Bottom of the lowest band, from local energies, in a tetragonal lattice with space group P4₂22

A particle in the infinite continuum has H = −∇² + V, where

V = −0.3 C₁ − 0.2 C₂ − 0.5 C₃
C₁ = cos x + cos y
C₂ = cos x cos z − cos y cos z
C₃ = sin x sin y sin z

The coordinates are the phases bᵢ·r of the cell's reciprocal basis, so ∇² = ∂x² + ∂y² + 1.5∂z², with energies in units of ħ²b₁²/2m. Reciprocal vectors G = (h, j, l) have integer entries, and |G|² = h² + j² + 1.5l². Bound the least energy E₀, which is measured from V's mean.

Bounds are rounded outwards (lower ones down, upper ones up). Percentages come from the printed numbers.

Term by term V ≥ −(0.3×2 + 0.2×2 + 0.5×1) = −1.5, and subdividing the cell proves V ≥ v = −0.681. To improve on E₀ ≥ −0.681, write H = (∇ + ∇S)†·(∇ + ∇S) + ε, with S real and periodic. Here ε = V + ∇²S − |∇S|² is the local energy of exp(−S). The first term is nonnegative and annihilates exp(−S), so min ε ≤ E₀ ≤ max ε (Barta).

Build S from C₁, C₂ and C₃. Each symmetrized wave C below has −∇²C = tC, so its coefficient in ∇Cᵢ·∇Cⱼ is that in CᵢCⱼ times (tᵢ + tⱼ − t)/2.

wave | t | size at most
C₁ | 1 | 2
C₂ | 2.5 | 2
C₃ | 3.5 | 1
C₄ = cos x cos y | 2 | 1
C₅ = cos 2x + cos 2y | 4 | 2
C₆ = cos 2x cos z − cos 2y cos z | 5.5 | 2
C₇ = cos 2z | 6 | 1
C₈ = sin 2x sin y sin z + sin x sin 2y sin z | 6.5 | 2
C₉ = cos 2x cos 2y | 8 | 1
C₁₀ = cos x cos y cos 2z | 8 | 1
C₁₁ = cos 2x cos 2z + cos 2y cos 2z | 10 | 2
C₁₂ = sin 2x sin y sin 2z − sin x sin 2y sin 2z | 11 | 2
C₁₃ = cos 2x cos 2y cos 2z | 14 | 1

C₁² = 1 + 2 C₄ + (1/2) C₅, so |∇C₁|² = 1 − (1/2) C₅
C₁C₂ = (1/2) C₆, so ∇C₁·∇C₂ = −(1/2) C₆
C₁C₃ = (1/2) C₈, so ∇C₁·∇C₃ = −(1/2) C₈
C₂² = 1/2 − C₄ + (1/4) C₅ + (1/2) C₇ − C₁₀ + (1/4) C₁₁, so |∇C₂|² = 5/4 − (3/2) C₄ + (1/8) C₅ − (1/4) C₇ + (3/2) C₁₀ − (5/8) C₁₁
C₂C₃ = (1/4) C₁₂, so ∇C₂·∇C₃ = −(5/8) C₁₂
C₃² = 1/8 − (1/8) C₅ − (1/8) C₇ + (1/8) C₉ + (1/8) C₁₁ − (1/8) C₁₃, so |∇C₃|² = 7/16 − (3/16) C₅ − (1/16) C₇ − (1/16) C₉ − (3/16) C₁₁ + (7/16) C₁₃

For S = s₁C₁ + s₂C₂ + s₃C₃, ε has mean −s₁² − 1.25 s₂² − 0.4375 s₃², and its terms include C₁ times −0.3 − s₁, C₂ times −0.2 − 2.5 s₂ and C₃ times −0.5 − 3.5 s₃.

The coefficients −0.3, −0.08 and −1/7 would make ∇²S cancel V. Tuned for a term-by-term estimate, S = −0.3 C₁ − 0.08 C₂ − 0.14 C₃ gives
ε = −0.106575 − 0.01 C₃ + 0.0096 C₄ + 0.047875 C₅ + 0.024 C₆ + 0.002825 C₇ + 0.042 C₈ + 0.001225 C₉ − 0.0096 C₁₀ + 0.007675 C₁₁ + 0.014 C₁₂ − 0.008575 C₁₃.
The waves add up to at most 0.3130 in size, so E₀ ≥ −0.420.

Tuned for the true minimum, S = −0.24 C₁ − 0.066 C₂ − 0.13 C₃ gives
ε = −0.07043875 − 0.06 C₁ − 0.035 C₂ − 0.045 C₃ + 0.006534 C₄ + 0.03142425 C₅ + 0.01584 C₆ + 0.00214525 C₇ + 0.0312 C₈ + 0.00105625 C₉ − 0.006534 C₁₀ + 0.00589125 C₁₁ + 0.010725 C₁₂ − 0.00739375 C₁₃.
At (π/2, π/2, π/2), ε ≈ −0.160, and subdivision proves −0.174 ≤ ε ≤ 0.13 everywhere.

Since min ε is concave in S, it can be maximized numerically, and then proved by subdivision. The listed waves join S in order of their terms' sizes in the last ε above. The shortfall is measured from the upper end of −0.10163 ≤ E₀ ≤ −0.10162, which Ritz's method and a Schur complement give in 571 fully symmetric functions (the ground state is positive, so it has that symmetry).

waves in S | rounded coefficients of C₁, C₂, C₃ | E₀ ≥ | relative shortfall | time
C₁, C₂ and C₃ | −0.24, −0.066, −0.13 | −0.171 | 68% | 0.2 s
+ C₅, C₈ | −0.27, −0.069, −0.13 | −0.128 | 26% | 1.6 s
+ C₆, C₁₁, C₁₂ | −0.29, −0.073, −0.14 | −0.123 | 21% | 0.5 s
+ C₄, C₇, C₉, C₁₀, C₁₃ | −0.28, −0.076, −0.14 | −0.113 | 11% | 0.4 s
+ 13 more from the previous row's ε | −0.29, −0.078, −0.14 | −0.1037 | 2.0% | 0.9 s

Second-order perturbation theory gives −0.3²×1/1 − 0.2²×(1/2)/2.5 − 0.5²×(1/8)/3.5 ≈ −0.1069, which is provably too low, by about 5.2% of |E₀|.

Scale V by λ, and compare the first row's bound and relative shortfall with those of the Schur complement on the 5 functions of least t, which lowers λV among the rest to a floor proved afresh for each λ. Barta's bounds use the unrounded coefficients.

λ | E₀ at most | floor of λV | rounded coefficients in S | Barta | Schur
0.25 | −0.00666002 | −0.171 | −0.073, −0.020, −0.035 | −0.01357 (104%) | −0.00666016 (0.0021%)
1 | −0.10162 | −0.681 | −0.24, −0.066, −0.13 | −0.171 (68%) | −0.10175 (0.13%)
4 | −1.116 | −2.73 | −0.57, −0.17, −0.39 | −1.35 (21%) | −1.157 (3.7%)
16 | −7.05 | −10.9 | −1.2, −0.41, −1.1 | −7.49 (6.2%) | −9.12 (29%)

Barta's bound is the higher only at λ = 16.